Cluster expansion of a lattice gas on the bcc lattice: how to share the energy among clusters

The infinite bcc lattice consists of the integer points (x, y, z) with all three coordinates even or all odd, with metric R² = x² + y² + z². Each site has an occupation n = 0 or 1, and H = Σ V nᵢnⱼ + Σ W nᵢnⱼnₖ − Σ μ nᵢ, counting each pair once, with couplings labelled by symmetry class. W acts on every image of the triangle (0,0,0), (2,0,0), (1,1,1) (12 per site).

class | R² | example | pairs per site
1 | 3 | (0,0,0) to (1,1,1) | 4

Bound the ground-state energy per site, E₀, for (V₁, W, μ) = (−4, 1, 3), (4, 1, 31) and (6, −1, 26).

Lower bounds given as decimals are rounded down. Gaps come from the printed bounds.

With spatial averages θ = ⟨n⟩, P = ⟨nᵢnⱼ⟩ and T = ⟨nᵢnⱼnₖ⟩, the energy per site is E = 4V₁P₁ + 12WT − μθ. If a cluster's energy ε averages to E over its symmetry images, then E₀ ≥ min ε. Equal shares divide each coefficient by the number of such terms in the cluster. Optimized shares, from a linear program, move weight between terms that are congruent under the lattice's symmetries. Consistent marginals also allow differences of congruent products that are not in H, which average to zero too. Every bound is checked exactly on all states. The clusters need not be nested, and a site's letter also stands for its value.

sites | cluster | terms in θ, P₁, T | states up to symmetry
6 | a (1,1,−1), b (0,0,0), c (2,0,0), d (0,2,0), e (2,2,0), f (1,1,1) | 6, 8, 12 | 18
8 | a (1,1,−1), b (0,0,0), c (2,0,0), d (0,2,0), e (1,−1,1), f (−1,1,1), g (1,1,1), k (0,0,2) | 8, 13, 18 | 46
9 | a (0,−2,0), b (−2,0,0), c (0,0,0), d (2,0,0), e (0,2,0), f (−1,−1,1), g (1,−1,1), k (−1,1,1), l (1,1,1) | 9, 12, 16 | 102
10 | a (0,−2,0), b (−2,0,0), c (0,0,0), d (2,0,0), e (0,2,0), f (−1,−1,1), g (1,−1,1), k (−1,1,1), l (1,1,1), m (0,0,2) | 10, 16, 24 | 204
13 | a (0,0,0), b (2,0,0), c (0,2,0), d (2,2,0), e (1,−1,1), f (−1,1,1), g (1,1,1), k (3,1,1), l (1,3,1), m (0,0,2), o (2,0,2), p (0,2,2), r (2,2,2) | 13, 24, 44 | 708

The 6-site cluster can be checked by hand. The table below lists its states up to symmetry, with their sums of the terms in θ, P₁, T, and their energies.
For (−4, 1, 3), equal shares for (θ, P₁, T) are (−1/2, −2, 1), which gives ε₁ ≥ −8. Adding −(3/16)(abc + abd + ace + ade + bcf + bdf + cef + def) + (3/8)(abf + acf + adf + aef), which averages to 0, gives ε₁′ ≥ −29/4.
For (4, 1, 31), equal shares are (−31/6, 2, 1), which gives ε₂ ≥ −62/3. Adding −(31/12)(a + f) + (31/24)(b + c + d + e), which averages to 0, gives ε₂′ ≥ −31/2.
For (6, −1, 26), equal shares are (−13/3, 3, −1), which gives ε₃ ≥ −52/3. Adding −(5/3)(a + f) + (5/6)(b + c + d + e), which averages to 0, gives ε₃′ ≥ −14.

abcdef | sums of its terms | 2ε₁ | 16ε₁′ | 6ε₂ | 8ε₂′ | 3ε₃ | 2ε₃′
000000 | 0, 0, 0 | 0 | 0 | 0 | 0 | 0 | 0
000001 | 1, 0, 0 | −1 | −8 | −31 | −62 | −13 | −12
000010 | 1, 0, 0 | −1 | −8 | −31 | −31 | −13 | −7
000011 | 2, 1, 0 | −6 | −48 | −50 | −77 | −17 | −13
000110 | 2, 0, 0 | −2 | −16 | −62 | −62 | −26 | −14
000111 | 3, 2, 1 | −9 | −75 | −63 | −84 | −24 | −16
001100 | 2, 0, 0 | −2 | −16 | −62 | −62 | −26 | −14
001101 | 3, 2, 0 | −11 | −88 | −69 | −92 | −21 | −14
001110 | 3, 0, 0 | −3 | −24 | −93 | −93 | −39 | −21
001111 | 4, 3, 2 | −12 | −102 | −76 | −91 | −31 | −19
011110 | 4, 0, 0 | −4 | −32 | −124 | −124 | −52 | −28
011111 | 5, 4, 4 | −13 | −116 | −83 | −90 | −41 | −24
100001 | 2, 0, 0 | −2 | −16 | −62 | −124 | −26 | −24
100011 | 3, 2, 1 | −9 | −66 | −63 | −115 | −24 | −21
100111 | 4, 4, 4 | −12 | −90 | −52 | −90 | −28 | −22
101101 | 4, 4, 2 | −16 | −116 | −64 | −106 | −22 | −18
101111 | 5, 6, 7 | −15 | −114 | −41 | −65 | −32 | −23
111111 | 6, 8, 12 | −14 | −112 | −18 | −24 | −42 | −28

For (−4, 1, 3), take vacancies only where x + y + z ≡ 0 mod 4 (4-site cell, D0₃ order). Its moments (θ, P₁, T) are (3/4, 1/2, 1/4), so E₀ ≤ −29/4. The table gives a lowest state of each cluster under equal shares, and its lower bounds. Gaps, in brackets, are relative to the ordering energy (a uniformly random configuration’s energy minus this one’s), −4 + 29/4 = 13/4. Consistent marginals gain nothing over optimized shares on these clusters.

sites | lowest state | equal | optimized
6 | 101101 | −8 (23%) | −29/4
8 | 10111111 | −1009/104 (75%) | −29/4
9 | 110111111 | −31/3 (95%) | −29/4
10 | 1101111111 | −107/10 (106%) | −29/4
13 | 1111110111111 | −9.073 (56%) | −29/4

So E₀ = −29/4. On 6 sites equal shares pick 101101, which, averaged over the cluster's symmetries, gives ⟨abf⟩ = 1/2 but ⟨abc⟩ = 0, although these are congruent.

For (4, 1, 31), take particles only where x ≡ 0 mod 2 (2-site cell, B2 order). Its moments are (1/2, 0, 0), so E₀ ≤ −31/2. Gaps, in brackets, are relative to the ordering energy, −10 + 31/2 = 11/2. Consistent marginals gain nothing over optimized shares on these clusters.

sites | lowest state | equal | optimized
6 | 011110 | −62/3 (94%) | −31/2
8 | 10111101 | −825/52 (6.6%) | −31/2
9 | 111110000 | −155/9 (31%) | −31/2
10 | 1111100001 | −93/5 (56%) | −31/2
13 | 1111000001111 | −248/13 (65%) | −31/2

So E₀ = −31/2. On 6 sites equal shares pick 011110, which gives ⟨b⟩ = 1 but ⟨a⟩ = 0.

For (6, −1, 26), take the full lattice. Its moments are (1, 1, 1), so E₀ ≤ −14. Gaps, in brackets, are relative to the ordering energy, −17/2 + 14 = 11/2. Consistent marginals gain nothing over optimized shares on these clusters. An entry “same” repeats the bound to its left.

sites | lowest state | equal | optimized
6 | 011110 | −52/3 (61%) | −14
8 | 11111111 | −14 | same
9 | 111110000 | −130/9 (8.1%) | −14
10 | 1111100001 | −78/5 (29%) | −14
13 | 1111000001111 | −16 (36%) | −14

So E₀ = −14.

The linear programs for the two largest clusters took 0.1 s on 10 sites and 0.5 s on 13 sites.